A strict-correlation bound on the ground state of three electrons hopping on 5 sites of a simple cubic lattice

A finite lattice model has three spin-polarized electrons, at most one per site. The sites are A (1,0,0), B (2,0,0), C (0,1,0), D (1,1,0), E (1,0,1). The softened Coulomb pair energy 180/(r + 2) is rounded to w = 60, 53, 48, 42 at squared distances r² = 1, 2, 3, 5. A trap 12r² around A gives the rounded site energies v = A 0, B 12, C 24, D 12, E 12. With n_i counting the particles on site i, the Hamiltonian is Ĥ = T + Σ v_i n_i + W, where W is the total repulsion and T hops with amplitude −t = −3 along the bonds AB, AD, AE, CD. E₀ is its lowest eigenvalue.

Bounds are rounded outwards (lower ones down, upper ones up). Gaps come from the printed numbers.

The pair energies are
   B  C  D  E
A 60 53 60 60
B    42 53 53
C       60 48
D          53

Upper bounds. Without hopping, a best configuration (list of occupied sites) is ABC, with repulsion 60 + 53 + 42 = 155 and site energy 36, so E₀ ≤ 191. A trial vector from diagonalizing 10 states gives E₀ ≤ 185.679, with ⟨n⟩ = A 0.45, B 0.93, C 0.77, D 0.23, E 0.63 (rounding makes them total 3.01). Gaps are relative to the 5.321 that hopping gains.

Lower bounds. For any potential u, Ĥ = (T + Σ (v_i + u_i) n_i) + (W − Σ u_i n_i). The first part describes free fermions, and is at least the sum of its lowest filled levels, which are rounded down here. The second is classical, and is at least its minimum over the 10 configurations.
1. Take u = 0. The filled levels sum to −1.952 + 11.477 + 12.000 = 21.525. The classical minimum is 143, at BCE. So E₀ ≥ 164.525 (gap 398%).
2. Take u = −v, which leaves bare hopping. The filled levels sum to −5.544 − 2.297 + 0.000 = −7.841. The classical minimum is 155 + 36 = 191, at ABC (tied with BCE). So E₀ ≥ 183.159 (gap 47%).
3. Take the mean field of the trial occupations, Σ_{j≠i} w_ij ⟨n_j⟩, rounded and shifted: u = (43, 0, 2, 51, 20). The filled levels sum to 11.706 + 25.754 + 31.246 = 68.706. The classical minimum is 173 − 114 = 59, at ADE. So E₀ ≥ 127.706 (gap 1090%).
4. Maximize over u, which is Kohn–Sham theory with the strictly correlated functional, and round: u = (24, 10, 0, 16, 12). The filled levels sum to 18.565 + 22.311 + 23.135 = 64.011. The classical minimum is 155 − 34 = 121, at ABC (tied with ADE, BCE and BDE). So E₀ ≥ 185.011 (gap 13%).

Before u is rounded, mixtures of the free ground states and of the classical minima share one density, A 0.49, B 0.87, C 0.74, D 0.26, E 0.65 (uncertified; rounding makes them total 3.01). The determinant of the filled levels is itself a trial state, with energy at most 186.1. The gap of 0.668 has two sources: the trial vector lies 0.218 above step 4's sum of levels and 0.450 above its classical minimum. Eight of the vector's likeliest configurations are
configuration | repulsion W | Σu | W − Σu above its minimum | probability
BCE | 42 + 53 + 48 = 143 | 22 | 0 | 0.410
ABC | 60 + 53 + 42 = 155 | 34 | 0 | 0.306
BDE | 53 + 53 + 53 = 159 | 38 | 0 | 0.134
ABD | 60 + 60 + 53 = 173 | 50 | 2 | 0.059
ACE | 53 + 60 + 48 = 161 | 36 | 4 | 0.047
ADE | 60 + 60 + 53 = 173 | 52 | 0 | 0.024
BCD | 42 + 53 + 60 = 155 | 26 | 8 | 0.0095
ABE | 60 + 60 + 53 = 173 | 46 | 6 | 0.0094

Changing the hopping, with u optimized anew and each gap relative to that hopping's gain:
t | E₀ ≥, with u = 0 | E₀ ≥, best u | E₀ ≤ | gap
1 | 166.6 | 189.493 | 189.686 | 15%
3 | 164.5 | 185.011 | 185.679 | 13%
10 | 150.0 | 167.15 | 168.22 | 4.7%
30 | 99.6 | 115.03 | 116.24 | 1.6%
100 | −82.7 | −67.84 | −66.56 | 0.50%